Onsager's bound for 4 fermions with three internal states around a charge 4

In atomic units and in the continuum, four fermions of unit mass, each with three internal states, around a fixed charge 4 have H = Σ (pᵢ²/2 − 4/rᵢ) + Σ 1/rᵢⱼ, with six pairs. Bound the lowest energy E.

Final and intermediate bounds are rounded outwards (lower ones down, upper ones up), with their coefficients rounded in the safe direction. Gaps and percentages come from the printed numbers.

1. Bare shells. The repulsion is positive and can be dropped. The levels −8/n², with 3n² places each, fill as 3, 1, so E ≥ −8·(3 + 1/4) = −26.

2. Screened shells. Let v = δ/(e^(δr) − 1). Lowering the centrifugal 1/r² to v² + δv makes −4v solvable (Eckart), with levels −(4/n − nδ/2)²/2 for all ℓ < n. Once n²δ ≥ 8 a level counts as 0, which is higher. Their filled sum is at least
S = −(3/2)(4 − δ/2)² − (1/2)(2 − δ)² = −26 + 8δ − 7δ²/8.
A cloud with potential Q(1/r − v) turns p²/2 − 4/r into Q/4 of the screened operator plus 1 − Q/4 of the bare one, and each is filled separately.

3. One kernel for everything. The kernel w = 1/r − v has a positive Fourier transform (Mathieu's inequality), and w(0) = δ/2. So the w-energy of 4 unit charges and a central −Q, self-energies included, isn't negative: Σ 1/rᵢⱼ ≥ QΣ w(rᵢ) − (4 + Q²)δ/4. Here and below, the rows show the best Q from a scan of integers, and a few others.
Q = 2: E ≥ (1/2)S − (1/2)·26 − (4/4 + 4/4)δ ≥ −26 + 2δ − 0.4375δ², at least −23.72 for δ = 2.3.
Q = 3: E ≥ (3/4)S − (1/4)·26 − (4/4 + 9/4)δ ≥ −26 + 2.75δ − 0.6563δ², at least −23.12 for δ = 2.1.
Q = 4: E ≥ S − (4/4 + 16/4)δ ≥ −26 + 3δ − 0.875δ², at least −23.43 for δ = 1.7.

4. Onsager's inequality. The kernel (1 − e^(−μr))/r < 1/r is positive definite, and completing its square about a potential u(r)/r with u(0) = 0 gives Σ 1/rᵢⱼ ≥ Σ u(rᵢ)/rᵢ − ½∫(u′² + u″²/μ²)dr − 2μ. For u = Q(1 − rv) the integral term is Q²(δ + δ³/(5μ²))(15 − π²)/36, and (15 − π²)/36 < 1/7. The best μ/δ is near (Q²/35)^(1/3).
Q = 2, μ = 0.49δ: E ≥ (1/2)S − (1/2)·26 − (4/7 + 4/(35·0.49²) + 4·0.49/2)δ ≥ −26 + 1.972δ − 0.4375δ², at least −23.78 for δ = 2.3.
Q = 3, μ = 0.64δ: E ≥ (3/4)S − (1/4)·26 − (9/7 + 9/(35·0.64²) + 4·0.64/2)δ ≥ −26 + 2.806δ − 0.6563δ², at least −23.01 for δ = 2.1.
Q = 4, μ = 0.77δ: E ≥ S − (16/7 + 16/(35·0.77²) + 4·0.77/2)δ ≥ −26 + 3.403δ − 0.875δ², at least −22.70 for δ = 1.9.

5. A trial state. For this bound, take the filling 1s³ 2s¹, which needn't be the atom's own. Average over determinants and drop exchange. By Newton's theorem each pair repels by at most ⟨1/r⟩ of its later member, so each subshell sees a point charge Z* and can be hydrogenic. Within a nodeless one there is a further factor 1 − C(4n, 2n)/16ⁿ, at most 5/8 for 1s. Some combination of hydrogenic 1s and 2s is orthogonal to the 1s already chosen, and serves as 2s with energy at most −Z*²/8.
1s³: Z* = 4 − 5/8 = 3.375, energy −3·3.375²/2 ≤ −17.08
2s¹: Z* = 4 − 3 = 1, energy −1²/8 ≤ −0.12
The sum gives E ≤ −17.2.

Result: −22.70 ≤ E ≤ −17.2. Relative to the trial state's total binding, 17.2, the gaps are 51.2% (no repulsion), 34.4% (Onsager, one kernel) and 32.0% (Onsager). Screening with Q = 4 closes 37.5% of the first gap.

Second case. Four fermions of unit mass, each with three internal states, around a fixed charge 5 have H = Σ (pᵢ²/2 − 5/rᵢ) + Σ 1/rᵢⱼ, with six pairs.

1. Bare shells. The levels −25/(2n²), with 3n² places each, fill as 3, 1, so E ≥ −(25/2)·(3 + 1/4) = −325/8 ≥ −40.63.

2. Screened shells. Their filled sum is at least
S = −(3/2)(5 − δ/2)² − (1/2)(5/2 − δ)² = −325/8 + 10δ − 7δ²/8.

3. Onsager's inequality. The kernel (1 − e^(−μr))/r < 1/r is positive definite, and completing its square about a potential u(r)/r with u(0) = 0 gives Σ 1/rᵢⱼ ≥ Σ u(rᵢ)/rᵢ − ½∫(u′² + u″²/μ²)dr − 2μ. The best μ/δ is near (Q²/35)^(1/3).
Q = 2, μ = 0.49δ: E ≥ (2/5)S − (3/5)·40.63 − (4/7 + 4/(35·0.49²) + 4·0.49/2)δ ≥ −40.63 + 1.972δ − 0.35δ², at least −37.86 for δ = 2.8.
Q = 3, μ = 0.64δ: E ≥ (3/5)S − (2/5)·40.63 − (9/7 + 9/(35·0.64²) + 4·0.64/2)δ ≥ −40.63 + 2.806δ − 0.525δ², at least −36.89 for δ = 2.7.
Q = 4, μ = 0.77δ: E ≥ (4/5)S − (1/5)·40.63 − (16/7 + 16/(35·0.77²) + 4·0.77/2)δ ≥ −40.63 + 3.403δ − 0.7δ², at least −36.50 for δ = 2.4.
Q = 5, μ = 0.89δ: E ≥ S − (25/7 + 25/(35·0.89²) + 4·0.89/2)δ ≥ −40.63 + 3.746δ − 0.875δ², at least −36.63 for δ = 2.1.

4. A trial state.
1s³: Z* = 5 − 5/8 = 4.375, energy −3·4.375²/2 ≤ −28.71
2s¹: Z* = 5 − 3 = 2, energy −2²/8 = −0.5
The sum gives E ≤ −29.21.

Result: −36.50 ≤ E ≤ −29.21. Relative to the trial state's total binding, 29.21, the gaps are 39.1% (no repulsion) and 25.0% (Onsager). Screening with Q = 4 closes 36.2% of the first gap.

Uncertified slack: at Q = 4 and δ = 2.4 the true one-particle levels are 1s³ −8.274, 2s¹ −0.496. They sum to about −25.32, against (4/5)S − (1/5)·40.63 ≈ −25.46, so step 2 loses 0.14. A numerical mean field with exchange gives −29.51, which is 0.3 below the trial bound. That leaves 6.85 of the gap 7.29 to Onsager's step and that estimate's own error.